Nucleation of superconductivity at a surface in a reversing magnetic field

The linearized Ginzburg–Landau operator H = −∂²/∂x² + (−i∂/∂y − A(x))² + V(x) acts in the continuum half-plane, with ∂ψ/∂x = 0 at x = 0. The field B = A′ is −1 for 0 < x < 1 and 1 for x > 1, and A(0) = 0. V is −0.5 for 0 < x < 1, and otherwise 0. Enclose E, the bottom of the spectrum.

Bounds are rounded outwards (lower ones down, upper ones up), and the least values of G and the parabolas' minima are rounded down. Gaps come from the printed numbers.

Here A = −x and x − 2 in turn. For ψ = e^(iky)f(x), the potential for f is (A − k)² + V, with lowest level E(k).

From above, take f = 15 − 2x − x² on 0 < x < 3, and 0 elsewhere.
x | ∫f² | ∫f′² | ∫Af² | ∫A²f²
0 to 1 | 2813/15 | 28/3 | −2609/30 | 5839/105
1 to 3 | 1696/15 | 224/3 | −256/5 | 4384/105
The best k is ⟨A⟩ ≈ −0.45964, with energy 0.2794 + 0.3239 − 0.2113 − 0.3119 (the last from V), so E ≤ 0.081.

At k = −0.5, for any continuous F, expanding ∫(f′ + Ff)² ≥ 0 bounds E(k) by the least of G = F′ − F² + (A + 0.5)² + V.
x | F | G | least
0 to 0.25 | 0.4x | 0.15 − x + 0.84x² | −0.048
0.25 to 0.5 | −0.03 + 0.52x | 0.2691 − 0.9688x + 0.7296x² | −0.033
0.5 to 0.75 | −0.03 + 0.52x | 0.2691 − 0.9688x + 0.7296x² | −0.053
0.75 to 1 | −0.03 + 0.52x | 0.2691 − 0.9688x + 0.7296x² | −0.048
1 to 1.25 | 0.33 + 0.16x | 2.3011 − 3.1056x + 0.9744x² | −0.059
1.25 to 1.5 | 0.13 + 0.32x | 2.5531 − 3.0832x + 0.8976x² | −0.053
1.5 to 1.75 | 0.01 + 0.4x | 2.6499 − 3.008x + 0.84x² | −0.042
1.75 to 2 | 0.01 + 0.4x | 2.6499 − 3.008x + 0.84x² | −0.043
above 2 | −0.79 + 0.8x | 2.4259 − 1.736x + 0.36x² | 0.333
The boundary term has the right sign, as F(0) = 0 ≥ 0, so E(−0.5) ≥ −0.059, against an uncertified estimate of 0.025.

Outside −3.5 ≤ k ≤ 2.5, |A − k| ≥ 2.5 for 0 ≤ x ≤ 1. Any zero of A − k then has 2.5 magnetic lengths of uniform field on each side. Cut out with Neumann ends, that oscillator starts above 0.98|B|, and the potential is higher everywhere else, so E(k) ≥ 0.98. In between, E(k) − k² is a minimum of functions linear in k, so it's concave and lies above its chords. Fine step potentials bound E(k) at each node:
k | E(k) ≥ | parabola below E back to the last node (rounded) | its minimum
−3.5 | 8.775 | – | –
−0.7 | 0.077 | k² + 1.0936k + 0.3525 | 0.077 at −0.7
−0.4 | 0.027 | k² + 0.9333k + 0.2403 | 0.022 at −0.47
0 | 0.209 | k² + 0.8550k + 0.2090 | 0.027 at −0.4
1.1 | 0.988 | k² − 0.3918k + 0.2090 | 0.170 at 0.20
2.5 | 0.999 | k² − 3.5921k + 3.7294 | 0.503 at 1.80
The weakest stretch, −0.7 to −0.4, gives E ≥ 0.022.

Finite elements at k = −0.459 give E ≤ 0.023911. Adding nodes where the bound is weakest, with each E(k) bounded to five places:
nodes | weakest k | lower | gap/max abs(B) | seconds
2 | 0.15 | −4.6 | 4.6 | 0.4
4 | −0.53 | −0.068 | 0.092 | 0.7
7 | −0.46 | 0.02380 | 1.1e-4 | 1
8 | −0.46 | 0.023855 | 5.6e-5 | 1
With 8 nodes, the parabolas stay above the unrounded upper bound outside [−0.47, −0.4], so any minimizing k lies there.

At k = −0.459, ⟨x⟩ ≈ 0.82, ⟨(A − k)²⟩ ≈ 0.119 and E″ ≈ 1.8, and the regions hold 0.6703 and 0.3297 of the state (uncertified). The band dips at least 0.976 below the bulk Landau level 1.